Raising a lower bound with T1 and T2 operators, a few at a time: 3 electrons in 4 orbitals of the radical B=C([CH2])C

The radical C₃H₆B (SMILES B=C([CH2])C, with its heavy atoms numbered from the left). Its heavy atoms lie in the xy plane. Bond lengths in Å: B–C2 1.44; C2–C3 1.38. We keep 3 electrons in 4 localized ROHF/cc-pVDZ orbitals of the doublet, and freeze the other 26. Filled in the mean field: 1 = πz(B–C2–C3). Half filled: 2 = pz(B) − pz(C3). Empty: 3 = p(B), 4 = πz*(B–C2–C3).

Let a_p and b_p remove an up and a down electron from orbital p, and E_pq = a_p†a_q + b_p†b_q. Then H = Σ h_pq E_pq + ½ Σ (pq|rs) (E_pq E_rs − δ_qr E_ps) is defined by these rounded integrals, with h_pq = h_qp and (pq|rs) = (qp|rs) = (rs|pq). Any others are set to zero. That can drop small repulsion integrals, apart from their mean field, which we add to h. With that and the rounding, this H is only a model of the active space. Energies are in millihartree.
h11 = −1065, h22 = −817, h33 = −713, h44 = −667, h12 = 41, h14 = 85, h24 = 38
(11|11) = 394, (11|22) = 328, (11|33) = 298, (11|44) = 400, (22|22) = 345, (22|33) = 289, (22|44) = 331, (33|33) = 490, (33|44) = 332, (44|44) = 435
(12|12) = 85, (13|13) = 6, (14|14) = 91, (23|23) = 10, (24|24) = 77, (34|34) = 9
(11|12) = −8, (11|14) = −65, (11|24) = −24, (22|12) = −33, (22|14) = 17, (22|24) = −31, (33|12) = 80, (33|14) = 14, (33|24) = 78, (44|12) = 11, (44|14) = −75, (44|24) = −8
(12|14) = −9, (12|24) = 73, (13|23) = 7, (13|34) = 6, (14|24) = 11, (23|34) = 9

E₀ is the lowest energy of this finite-basis H for 3 electrons with total spin 1/2. ⟨H⟩ is linear in the moments γ_pq = ⟨E_pq⟩ and Γ(pq|rs) = ⟨E_pq E_rs⟩ − δ_qr γ_ps, the spin-free one- and two-electron reduced density matrices (RDMs). As H is real, we can take the state to be real, with γ_pq = γ_qp and Γ(pq|rs) = Γ(rs|pq) = Γ(qp|sr). Minimizing ⟨H⟩ over all values of the moments that meet a chosen set of necessary conditions is a semidefinite program, and gives a lower bound (the variational 2-RDM method, or bootstrap).

Our operators are the excitations E_pq, the triplet excitations M_pq = √6 b_p†a_q, the singlet pairs S_pq = b_q a_p + b_p a_q, the triplet pairs T_pq = √6 a_q a_p, the hole pairs S† and T†, and c_p = √2 a_p and c†. The square roots only clear fractions. Averaging a state over all directions of its spin leaves γ and Γ unchanged, so we always do so, for trial states too. Then γ and Γ determine the averages of our operators' products, through ⟨a_p†a_q⟩ = γ_pq/2, ⟨a_p†b_r†b_s a_q⟩ = [2Γ(pq|rs) + Γ(ps|rq)]/6 and ⟨a_p†a_r†a_s a_q⟩ = [Γ(pq|rs) − Γ(ps|rq)]/6, and the same with a and b exchanged.

The N-representability conditions that we impose are:
- Sum rules, two for the number of electrons and one for the total spin: Σ γ_pp = 3, Σ_r Γ(pq|rr) = 2γ_pq and Σ Γ(pq|qp) = 0.
- The square O†O has ⟨O†O⟩ ≥ 0 for every real combination O of the operators in a chosen basis, so that their moment matrix ⟨A†B⟩ is positive semidefinite. It has a block for each type of operator, and the constant 1 counts as type E. Complete blocks give the P (S, T), Q (S†, T†) and G (E, M) conditions.

For a cubic operator O, the three-body terms cancel in the anticommutator {O†, O} = O†O + OO†, which we take as its square. So ⟨{O†, O}⟩ ≥ 0 is one more condition on the same moments (Erdahl). Cubic operators in the basis get blocks of their own, with entries ⟨{A†, B}⟩. The blocks Ec and Ma hold the products E_pq c_r (spin 1/2) and M_pq a_r (spin 3/2), and if complete they give the T2 condition. Sc and Ta hold S_pq c_r (spin 1/2) and T_pq a_r (spin 3/2), and give T1. Not all are independent, as S_pq c_r + S_qr c_p + S_rp c_q = 0. As in the T2′ condition, block Ec can also take linear operators L′ and L″, through ⟨(O + L′)†(O + L′) + (O + L″)(O + L″)†⟩ ≥ 0.

This H is small enough to diagonalize, so we do that first. To make a trial state, we take the main kets of the exact lowest state, and optimize and round their amplitudes. This trial state, which we don't normalize, gives an upper bound. In its kets, pq creates the singlet pair a_p†b_q† + a_q†b_p†, pp creates a_p†b_p†, and a lone p creates a_p†.
ψ = 200|11 2⟩ + 33|24 1⟩ − 25|44 2⟩ + 16|14 2⟩ + 9|11 4⟩ + 3|22 1⟩ − 3|22 4⟩ + 3|44 1⟩ + 2|33 1⟩ − 2|33 2⟩
Its energy is U ≈ −2011.804, and its correlation energy, counted from its first ket, is 30. The orbitals hold 1.93, 1.00, 0.00 and 0.07 electrons. By the gap we mean U minus the lower bound, and by a gain or loss a rise or fall of the lower bound. We also use E₀ to judge our progress and decide when to stop.

We start with every linear and quadratic operator in the basis. The bound is then −2013.490.

At each step we look for single operators or small groups that would rule out the current minimizer, and shortlist them, mainly by cheap estimates that use ψ. We try each candidate by solving again, and keep the one that raises the bound most per operator. Those that we show or work through are picked afterwards: the winner, and a sample that favours large gains and violations. Choices are made before rounding, and ties or very near ties are broken arbitrarily. Gains, losses and computed bounds follow from the rounded gaps, so a very small gain or loss shows as zero. Moments, matrix entries, weights and other diagnostics are each rounded from unrounded values, so they can disagree in the last digits, or show as zero when small. Numbers are computed in floating point unless they are called proved. Proved bounds are rounded outwards, and the windows between them come from the printed numbers, as do percentages. By the minimizer we mean the optimal moments, taken near their analytic centre if they aren't unique.

The dual solution is a certificate: it writes ⟨H⟩ as the bound plus nonnegative terms, such as weighted squares. A term's slack is its value in ψ, so the slacks add up to the gap and show where the bound, or ψ, falls short. In a tight certificate, an operator's square can therefore have a large weight only if the operator nearly annihilates ψ. A certificate's split into squares isn't unique, so squares that we quote in different places can come from different splits. If a square averages to −v at the minimizer, forcing it up to zero should raise the bound by about kv²/2, where k is its stiffness. A new operator often gains more than that, since it allows other squares too. One extra solve gives the stiffness of every square: 1/k = gᵀ(∇²Φ)⁻¹g, where g is the gradient of that average with respect to the independent moments, and Φ = −μ Σ log det is the interior-point solver's barrier, summed over the blocks and scalar inequalities, at the central path's point with μ = gap/200.

Step 1. The gap is 1.686. We try 22 candidates, and show 7.
Slack in each block or other part of the certificate, leaving out any that rounds to zero: E 0.36, M 0.78, S 0.33, S† 0.22.
Terms with most slack, taking at most one from each block: the square of M14 − 0.14 M22 − 0.13 M41 − 0.11 M12 + … with weight 90 has 0.78; the square of E24 + 0.88 E12 − 0.72 E44 + 1.77 + … with weight 50 has 0.35; the square of S24 − 0.59 S22 − 0.28 S14 + 0.25 S12 + … with weight 42 has 0.29.
add | lowest eigenvector of the enlarged matrix | eigenvalue −v | eigenvector's square in ψ | k | kv²/2 | gain
E21c1, E21c4, E22c1, E24c1, E24c4 | 0.7 E24c1 − 0.6 E21c4 − 0.3 E24c4 + 0.3 E21c1 + … | −0.025 | 0.0059 | 1000 | 0.31 | 0.325
M11a2, M12a4, M41a2 | M11a2 − 0.07 M41a2 + 0.07 M12a4 | −0.0070 | 0.0017 | 440 | 0.011 | 0.021
M11a2, M12a4, M41a2, M41a4, M42a4 | 0.7 M11a2 − 0.7 M42a4 + 0.2 M41a4 − 0.1 M41a2 + … | −0.012 | 0.0021 | 1300 | 0.094 | 0.238
M11a2, M12a4, M41a2, M42a4 | 0.9 M11a2 − 0.5 M42a4 − 0.09 M41a2 + 0.09 M12a4 | −0.010 | 0.0029 | 730 | 0.037 | 0.125
S11c2, S12c4, S22c1, S24c1, S44c2 | 0.7 S12c4 − 0.7 S24c1 + 0.3 S22c1 − 0.1 S44c2 + … | −0.033 | 0.0027 | 1100 | 0.60 | 0.704
S11c2, S12c4, S24c1, S44c2 | 0.7 S12c4 − 0.7 S24c1 + 0.1 S11c2 − 0.1 S44c2 | −0.030 | 0.0028 | 1100 | 0.50 | 0.497
S11c3, S12c3, S22c3, S24c3, S44c3 | 0.7 S22c3 − 0.6 S12c3 + 0.4 S11c3 − 0.1 S24c3 + … | −0.0027 | 0.0020 | 2600 | 0.009 | 0.024
We keep S11c2, S12c4, S22c1, S24c1 and S44c2.

Step 2. The gap is 0.982. We try 20 candidates, and show 8.
Terms with most slack: the square of M14 − 0.16 M22 − 0.13 M44 − 0.12 M41 + … with weight 83 has 0.47; the square of E12 − 0.8 E22 − 0.59 E44 + 1.83 + … with weight 47 has 0.29.
(a) The minimizer has γ22 = 0.991 (0.998 in ψ) and Γ(11|12) = −0.034 (−0.025 in ψ; coefficient −16 in ⟨H⟩, counting every term with this moment). For A = M21a4 and B = M11a4,
⟨{A†, A}⟩ = 3γ22 − 2Γ(11|22) + Γ(11|44) − Γ(12|21) − Γ(14|41) − 2Γ(22|44) − Γ(24|42) = 0.000
⟨{A†, B}⟩ = 3γ12 − 3Γ(11|12) − 2Γ(12|44) − Γ(14|42) = 0.033, ⟨{B†, B}⟩ = 3γ11 − 3Γ(11|11) − Γ(11|44) − 2Γ(14|41) = 0.13
So O = A − 0.2B has ⟨{O†, O}⟩ = −0.0080, against 0.0031 in ψ.
Adding M11a4 and M21a4 would give the enlarged matrix the lowest eigenvalue −0.0077, whose eigenvector's square has stiffness 2100, which suggests a gain of 0.062. They gain 0.058, though neither helps alone.
(b) The minimizer has Γ(44|44) = 0.035 (0.030 in ψ) and Γ(11|44) = 0.035 (0.043 in ψ). For A = M11a2 and B = M42a4,
⟨{A†, A}⟩ = 3γ11 − 3Γ(11|11) − Γ(11|22) − 2Γ(12|21) = 0.0283
⟨{A†, B}⟩ = Γ(11|44) + 2Γ(14|41) = −0.0297, ⟨{B†, B}⟩ = 3γ44 − Γ(22|44) − 2Γ(24|42) − 3Γ(44|44) = 0.0259
So O = A + B has ⟨{O†, O}⟩ = −0.0052, against 0.0081 in ψ.
Adding M11a2 and M42a4 would give eigenvalue −0.0027 and stiffness 3200, so we expect 0.012. They gain 0.014, though neither helps alone.
(c) The minimizer has γ22 = 0.991 (0.998 in ψ) and Γ(14|41) = −0.032 (−0.041 in ψ; coefficient 91 in ⟨H⟩). For A = M21a4 and B = M21a2,
⟨{A†, A}⟩ = 3γ22 − 2Γ(11|22) + Γ(11|44) − Γ(12|21) − Γ(14|41) − 2Γ(22|44) − Γ(24|42) = 0.0004
⟨{A†, B}⟩ = Γ(11|24) − Γ(12|41) − 3Γ(22|24) = 0.133, ⟨{B†, B}⟩ = 3γ22 − Γ(11|22) − 2Γ(12|21) − 3Γ(22|22) = 2.90
So O = A − 0.05B has ⟨{O†, O}⟩ = −0.0057, against 0.0019 in ψ.
Adding M21a2 and M21a4 would give eigenvalue −0.0058 and stiffness 3400, so we expect 0.057. They gain 0.046, though neither helps alone.
Gains from other candidates: M12a4, M41a2 and M42a4 → 0.050; S22c4 → 0.282; S33c4 → 0.015; S44c1 → 0.100; T12a4 → 0.117.
We keep S22c4, which takes three electrons from pz(B) − pz(C3) and πz*(B–C2–C3). The new certificate has S22c4 in the square of S12c4 − 0.5 S24c1 − 0.27 S22c4 − 0.16 S44c2 + …, with weight 36, and its cross terms with S22c4 supply 12 of the coefficient 76 of γ24 in ⟨H⟩.

Step 3. The gap is 0.700. We try 22 candidates, and show 7.
The minimizer has Γ(11|22) = 1.919 (1.927 in ψ) and Γ(14|41) = −0.035 (−0.041 in ψ; coefficient 91 in ⟨H⟩). For A = T12a4,
⟨{A†, A}⟩ = 6 − 3γ11 − 3γ22 − 3γ44 + Γ(11|22) + Γ(11|44) − Γ(12|21) − Γ(14|41) + Γ(22|44) − Γ(24|42) = −0.0060
So O = A has ⟨{O†, O}⟩ = −0.0060, against 0.00057 in ψ.
Adding T12a4 would give eigenvalue −0.0060 and stiffness 4900, so we expect 0.088. It gains 0.112.
Other candidates:
add | eigenvector | −v | in ψ | k | kv²/2 | gain
M21a2, M21a4 | M21a4 − 0.04 M21a2 | −0.0053 | 0.0019 | 3400 | 0.048 | 0.049
M21a4, M33a4 | M21a4 + 0.09 M33a4 | −0.00042 | 0.0079 | 2200 | <0.001 | 0.000
S11c4 | 0.7 S11c4 − 0.5 S12c4 + 0.4 S22c4 + 0.3 S24c1 + … | −0.011 | 0.0005 | 3200 | 0.19 | 0.268
S33c1 | 0.9 S24c1 − 0.4 S22c1 − 0.2 S12c4 − 0.04 S33c1 + … | −0.00037 | 0.00051 | 140000 | 0.010 | 0.013
S33c4 | 0.9 S12c4 − 0.4 S24c1 − 0.2 S22c4 + 0.011 S33c4 + … | −0.00086 | 0.00043 | 65000 | 0.024 | 0.033
S44c1 | 0.7 S12c4 + 0.6 S44c1 − 0.4 S24c1 − 0.2 S22c4 + … | −0.0066 | 0.00074 | 5900 | 0.13 | 0.164
We keep S11c4, which takes three electrons from πz(B–C2–C3) and πz*(B–C2–C3). Since S11c4 takes an electron from the nearly empty πz*(B–C2–C3), and its adjoint puts an electron into the nearly full πz(B–C2–C3), both nearly annihilate ψ, and its square averages to only 0.0093 there. The new certificate has S11c4 in the square of S24c1 + 0.74 S11c4 − 0.52 S12c4 − 0.19 S11c2 + …, with weight 30, and its cross terms with S11c4 supply −34 of the coefficient −48 of Γ(11|24) in ⟨H⟩.

Step 4. The gap is 0.432. We try 11 candidates, and show 8.
Slack by part: E 0.038, M 0.303, S 0.056, S† 0.012, T 0.002, Sc 0.021.
Terms with most slack: the square of M14 − 0.16 M22 − 0.11 M41 − 0.11 M44 + … with weight 65 has 0.30.
(a) The minimizer has Γ(24|42) = 0.0086 (0.0055 in ψ; coefficient 77 in ⟨H⟩) and Γ(14|41) = −0.0382 (−0.0407 in ψ; coefficient 91 in ⟨H⟩). For A = T12a4,
⟨{A†, A}⟩ = 6 − 3γ11 − 3γ22 − 3γ44 + Γ(11|22) + Γ(11|44) − Γ(12|21) − Γ(14|41) + Γ(22|44) − Γ(24|42) = −0.0020
So O = A has ⟨{O†, O}⟩ = −0.0020, against 0.00057 in ψ.
Adding T12a4 would give eigenvalue −0.0020 and stiffness 9300, so we expect 0.019. It gains 0.026.
(b) The minimizer has Γ(24|42) = 0.0086 (0.0055 in ψ; coefficient 77 in ⟨H⟩) and Γ(44|44) = 0.0317 (0.0299 in ψ). For A = M42a4, B = M12a4 and C = M41a2,
⟨{A†, A}⟩ = 3γ44 − Γ(22|44) − 2Γ(24|42) − 3Γ(44|44) = 0.0324
⟨{A†, B}⟩ = 3γ14 − Γ(12|24) − 2Γ(14|22) − 3Γ(14|44) = 0.250, ⟨{B†, B}⟩ = 3γ11 − 2Γ(11|22) − 2Γ(11|44) − Γ(12|21) − Γ(14|41) + Γ(22|44) − Γ(24|42) = 2.88
⟨{A†, C}⟩ = Γ(12|24) − Γ(14|22) + 3Γ(14|44) = −0.251, ⟨{B†, C}⟩ = 3Γ(14|14) = −0.73, ⟨{C†, C}⟩ = 3γ44 + Γ(11|22) − 2Γ(11|44) − Γ(12|21) − Γ(14|41) − 2Γ(22|44) − Γ(24|42) = 2.87
So O = A − 0.07B + 0.07C has ⟨{O†, O}⟩ = −0.0024, against 0.0062 in ψ.
Adding M12a4, M41a2 and M42a4 would give eigenvalue −0.0024 and stiffness 3600, so we expect 0.010. They gain 0.011, though none of them helps alone.
(c) The minimizer has γ14 = −0.009 (−0.005 in ψ; coefficient 170 in ⟨H⟩) and Γ(11|44) = 0.0406 (0.0428 in ψ). For A = S11c4, B = S12c4, C = S44c1 and D = S44c2,
⟨{A†, A}⟩ = 8 − 8γ11 − 4γ44 + 4Γ(11|11) + 4Γ(11|44) = 0.0111
⟨{A†, B}⟩ = −4γ12 + 4Γ(11|12) + 2Γ(12|44) = −0.0310, ⟨{B†, B}⟩ = 4 − 2γ11 − 2γ22 − 2γ44 + 2Γ(11|22) + Γ(11|44) + 2Γ(12|21) + Γ(22|44) = 0.1134
⟨{A†, C}⟩ = 4γ14 − 4Γ(11|14) − 4Γ(14|44) = −0.0014, ⟨{B†, C}⟩ = 2γ24 − 2Γ(11|24) − 2Γ(12|41) − 2Γ(24|44) = −0.0032, ⟨{C†, C}⟩ = 8 − 4γ11 − 8γ44 + 4Γ(11|44) + 4Γ(44|44) = 0.0113
⟨{A†, D}⟩ = −4Γ(12|14) = −0.093, ⟨{B†, D}⟩ = 2γ14 − 2Γ(12|24) − 2Γ(14|22) − 2Γ(14|44) = 0.519, ⟨{C†, D}⟩ = −4γ12 + 4Γ(12|44) = 0.053, ⟨{D†, D}⟩ = 8 − 4γ22 − 8γ44 + 4Γ(22|44) + 4Γ(44|44) = 3.84
So O = A + 0.5B + 0.5C − 0.05D has ⟨{O†, O}⟩ = −0.0014, against 0.0016 in ψ.
Adding S44c1 would give eigenvalue −0.0027 and stiffness 14000, so we expect 0.051. It gains 0.078.
Gains from other candidates: M11a2, M22a4 and M42a4 → 0.049; M11a4 and M21a4 → 0.010; M21a2 and M21a4 → 0.014; S33c1 → 0.010; S33c4 and S44c1 → 0.117.
We keep S44c1, which takes three electrons from πz(B–C2–C3) and πz*(B–C2–C3). Since S44c1 takes an electron from the nearly empty πz*(B–C2–C3), and its adjoint puts an electron into the nearly full πz(B–C2–C3), both nearly annihilate ψ, and its square averages to only 0.0028 there. The new certificate has S44c1 in the square of S12c4 − 0.72 S24c1 − 0.47 S22c4 + 0.32 S44c1 − 0.18 S44c2 + …, with weight 31, and its cross terms with S44c1 supply 14 of the coefficient 82 of γ12 in ⟨H⟩.

Step 5. The gap is 0.354. We try 9 candidates, and show 7.
(a) The minimizer has Γ(24|42) = 0.0080 (0.0055 in ψ; coefficient 77 in ⟨H⟩) and Γ(14|41) = −0.0382 (−0.0407 in ψ; coefficient 91 in ⟨H⟩). For A = T12a4,
⟨{A†, A}⟩ = 6 − 3γ11 − 3γ22 − 3γ44 + Γ(11|22) + Γ(11|44) − Γ(12|21) − Γ(14|41) + Γ(22|44) − Γ(24|42) = −0.0009
So O = A has ⟨{O†, O}⟩ = −0.00090, against 0.00057 in ψ.
Adding T12a4 would give eigenvalue −0.00090 and stiffness 11000, so we expect 0.004. It gains 0.007.
(b) The minimizer has Γ(14|41) = −0.0382 (−0.0407 in ψ; coefficient 91 in ⟨H⟩) and Γ(24|42) = 0.0080 (0.0055 in ψ; coefficient 77 in ⟨H⟩). For A = M21a4 and B = M11a4,
⟨{A†, A}⟩ = 3γ22 − 2Γ(11|22) + Γ(11|44) − Γ(12|21) − Γ(14|41) − 2Γ(22|44) − Γ(24|42) = 0.00519
⟨{A†, B}⟩ = 3γ12 − 3Γ(11|12) − 2Γ(12|44) − Γ(14|42) = 0.0299, ⟨{B†, B}⟩ = 3γ11 − 3Γ(11|11) − Γ(11|44) − 2Γ(14|41) = 0.153
So O = A − 0.2B has ⟨{O†, O}⟩ = −0.00065, against 0.0031 in ψ.
Adding M11a4 and M21a4 would give eigenvalue −0.00062 and stiffness 6800, so we expect 0.001. They gain 0.002, though neither helps alone.
(c) The minimizer has Γ(24|42) = 0.0080 (0.0055 in ψ; coefficient 77 in ⟨H⟩) and Γ(44|44) = 0.0311 (0.0299 in ψ). For A = M42a4, B = M12a4, C = M41a2 and D = M22a4,
⟨{A†, A}⟩ = 3γ44 − Γ(22|44) − 2Γ(24|42) − 3Γ(44|44) = 0.0333
⟨{A†, B}⟩ = 3γ14 − Γ(12|24) − 2Γ(14|22) − 3Γ(14|44) = 0.250, ⟨{B†, B}⟩ = 3γ11 − 2Γ(11|22) − 2Γ(11|44) − Γ(12|21) − Γ(14|41) + Γ(22|44) − Γ(24|42) = 2.88
⟨{A†, C}⟩ = Γ(12|24) − Γ(14|22) + 3Γ(14|44) = −0.251, ⟨{B†, C}⟩ = 3Γ(14|14) = −0.72, ⟨{C†, C}⟩ = 3γ44 + Γ(11|22) − 2Γ(11|44) − Γ(12|21) − Γ(14|41) − 2Γ(22|44) − Γ(24|42) = 2.87
⟨{A†, D}⟩ = 3γ24 − 3Γ(22|24) − 3Γ(24|44) = 0.136, ⟨{B†, D}⟩ = 3γ12 − 3Γ(12|22) − 2Γ(12|44) − Γ(14|42) = −0.02, ⟨{C†, D}⟩ = 3Γ(14|24) = −0.03, ⟨{D†, D}⟩ = 3γ22 − 3Γ(22|22) − Γ(22|44) − 2Γ(24|42) = 2.91
So O = A − 0.07B + 0.07C − 0.05D has ⟨{O†, O}⟩ = −0.0079, against 0.00041 in ψ.
Adding M12a4, M22a4, M41a2 and M42a4 would give eigenvalue −0.0076 and stiffness 12000, so we expect 0.35. They gain 0.224.
Gains from other candidates: M11a2, M22a4 and M42a4 → 0.032; S33c1 → 0.008; S33c2 → 0.007; S33c4 → 0.039.
We keep M12a4, M22a4, M41a2 and M42a4. The new certificate has M22a4 in the square of M42a4 − 0.07 M12a4 + 0.07 M41a2 − 0.05 M22a4, with weight 35.

Step 6. The gap is 0.130. We try 21 candidates, and show 7.
Slack by part: E 0.047, S 0.035, S† 0.010, Ma 0.014, Sc 0.024.
(a) The minimizer has Γ(34|43) = −0.0007 (0.0000 in ψ; coefficient 9 in ⟨H⟩) and Γ(33|33) = 0.0013 (0.0004 in ψ). For A = E34c3 and B = E33c4,
⟨{A†, A}⟩ = 2γ33 − Γ(33|33) + Γ(33|44) + 2Γ(34|43) = 0.00081
⟨{A†, B}⟩ = −γ33 − Γ(33|33) = −0.00265, ⟨{B†, B}⟩ = 2γ33 + 2Γ(33|33) = 0.0053
So O = A + 0.5B has ⟨{O†, O}⟩ = −0.00052, against 0 in ψ.
Adding E33c4 and E34c3 would give eigenvalue −0.00041 and stiffness 36000, so we expect 0.003. They gain 0.002, though neither helps alone.
(b) The minimizer has Γ(11|12) = −0.0281 (−0.0246 in ψ; coefficient −16 in ⟨H⟩). For A = S11c4, B = S12c4, C = S44c2 and D = S33c4,
⟨{A†, A}⟩ = 8 − 8γ11 − 4γ44 + 4Γ(11|11) + 4Γ(11|44) = 0.0111
⟨{A†, B}⟩ = −4γ12 + 4Γ(11|12) + 2Γ(12|44) = −0.0315, ⟨{B†, B}⟩ = 4 − 2γ11 − 2γ22 − 2γ44 + 2Γ(11|22) + Γ(11|44) + 2Γ(12|21) + Γ(22|44) = 0.1106
⟨{A†, C}⟩ = −4Γ(12|14) = −0.104, ⟨{B†, C}⟩ = 2γ14 − 2Γ(12|24) − 2Γ(14|22) − 2Γ(14|44) = 0.513, ⟨{C†, C}⟩ = 8 − 4γ22 − 8γ44 + 4Γ(22|44) + 4Γ(44|44) = 3.84
⟨{A†, D}⟩ = 4Γ(13|13) = −0.103, ⟨{B†, D}⟩ = 4Γ(13|23) = −0.084, ⟨{C†, D}⟩ = −4Γ(23|43) = −0.02, ⟨{D†, D}⟩ = 8 − 8γ33 − 4γ44 + 4Γ(33|33) + 4Γ(33|44) = 7.72
So O = A + 0.4B − 0.03C + 0.02D has ⟨{O†, O}⟩ = −0.0014, against 0.00066 in ψ.
Adding S33c4 would give eigenvalue −0.0019 and stiffness 15000, so we expect 0.027. It gains 0.033.
Gains from other candidates: M11a2 → 0.005; M32a3 → 0.004; M33a4 → 0.002; M41a4 → 0.024; S33c2 → 0.005.
We keep S33c4, which takes three electrons from p(B) and πz*(B–C2–C3). The new certificate has S33c4 in the square of S12c4 − 0.98 S24c1 + 0.91 S11c4 + 0.023 S33c4 + …, with weight 13, and its cross terms with S33c4 supply 3.5 of the coefficient 14 of Γ(13|23) in ⟨H⟩.

With 13 operators added, the bound is −2011.901 and the gap is 0.097. We stop here, because little is left to gain in this way.

To judge what completing one block would gain, we can add up kv²/2 over the negative eigenvectors that it would have at the last minimizer:
block | lowest eigenvalue | Σ kv²/2 | gain
Ec | −0.0016 | 0.15 | 0.088
Ma | −0.0011 | 0.041 | 0.040
Sc | −0.0017 | 0.021 | 0.028
Ta | 0.0008 | 0 | 0.000
Completing every cubic block would leave a gap of 0.009.

To see which of the first 5 choices still matter, we take each out of the final basis in turn:
operators | gain when added | loss if removed now
S11c2, S12c4, S22c1, S24c1, S44c2 | 0.704 | 1.534
S22c4 | 0.282 | 0.455
S11c4 | 0.268 | 0.070
S44c1 | 0.078 | 0.014
M12a4, M22a4, M41a2, M42a4 | 0.224 | 0.218

Call an orbital full if it holds over 1.5 electrons in ψ, empty if under 0.5, and otherwise half-full. This is what the bound loses when a whole class of operators is taken out of the basis, leaving aside the constant and any linear operators:
block | takes electrons from | puts them into | operators | loss
Ma | empty, half-full | full | 1 | 0.218
Ma | empty, half-full | half-full | 1 | 0.213
Ma | full, half-full | empty | 1 | 0.218
Ma | empty, half-full | empty | 1 | 0.218
Sc | full, full, half-full | – | 1 | 1.321
Sc | empty, full, full | – | 1 | 0.070
Sc | empty, full, half-full | – | 2 | 1.400
Sc | full, half-full, half-full | – | 1 | 0.368
Sc | empty, half-full, half-full | – | 1 | 0.455
Sc | empty, empty, empty | – | 1 | 0.033
Sc | empty, empty, full | – | 1 | 0.014
Sc | empty, empty, half-full | – | 1 | 1.310

A cheaper search takes the candidate with the highest score per operator at each step, without trying the others. Let −v be the lowest eigenvalue that the candidate's block would have at the minimizer, and s the average in ψ of that eigenvector's square. To offset the factors √6, we divide the violations in blocks Ma and Ta by 1.5 before comparing them. From the same start, each score picks up to 13 operators, and stops sooner if it finds no candidate that fits. These are its picks, and the gap after each:
By the violation v: S11c2, S12c4, S24c1 and S44c2 → 1.189; S22c1 → 0.982; S22c4 → 0.700; S11c4 → 0.432; S44c1 → 0.354; S33c4 → 0.315; M12a4, M22a4, M41a2 and M42a4 → 0.097.
By the relative violation v/(v + s): T12a4 → 1.685; S11c2, S24c1 and S44c2 → 1.354; S14c2 → 0.984; S22c4 → 0.791; S22c1 → 0.588; S11c4 → 0.406; S33c4 → 0.351; S44c1 → 0.282; S33c2 → 0.273; S33c1 → 0.264.
By their product v²/(v + s): S11c2, S12c4, S24c1 and S44c2 → 1.189; S22c1 → 0.982; S22c4 → 0.700; S11c4 → 0.432; S44c1 → 0.354; S33c4 → 0.315; M12a4, M22a4, M41a2 and M42a4 → 0.097.
By the estimate kv²/2, capped at gap × v/(v + s): S11c2, S12c4, S24c1 and S44c2 → 1.189; S22c4 → 0.893; S11c4 → 0.691; S22c1 → 0.432; M12a4, M22a4, M41a2 and M42a4 → 0.142; S33c4 → 0.111; M41a4 → 0.076.
The search above, which also tried larger groups, left 0.097 after 13 operators.

The sum-of-squares certificate for the conditions that we chose, rounded to rational numbers and verified in exact arithmetic, proves E₀ ≥ −2011.901. These are some of its main squares:
weight | operator | slack
163 | E14 − 0.18 E12 + 0.17 E22 − 0.15 E44 + … | 0.022
121 | S44 + 0.13 S11 + 0.11 S22 − 0.1 S24 + … | 0.004
53 | S24c1 − 0.63 S12c4 − 0.47 S22c1 + 0.33 S22c4 + … | 0.028
38 | M42a4 − 0.07 M12a4 + 0.07 M41a2 − 0.05 M22a4 | 0.014
25 | S11c4 + 0.28 S44c1 + 0.28 S12c4 + 0.14 S22c4 + … | 0.010
2.1 | S12c4 + 0.28 S44c1 − 0.15 S22c1 − 0.11 S44c2 + … | 0.001
To see why S44 and S11 go together, note that S44|44 2⟩ = S11|11 2⟩. These kets have amplitudes −25 and 200 in ψ, so they cancel in S44 + 0.12 S11. Its square averages to 0.0011 in ψ, against 0.060 for S44 alone.
Note that M42a4|14 2⟩ = −M41a2|11 2⟩. These kets have amplitudes 16 and 200 in ψ, so they cancel in M42a4 + 0.08 M41a2. Its square averages to 0.020 in ψ, against 0.043 for M42a4 alone.

With the trial state, we have proved −2011.901 ≤ E₀ ≤ −2011.803, a window of 0.098, or 0.33% of ψ's correlation energy. Our earlier diagonalization gave E₀ ≈ −2011.813, so the lower bound is off by 0.088 and the upper by 0.010.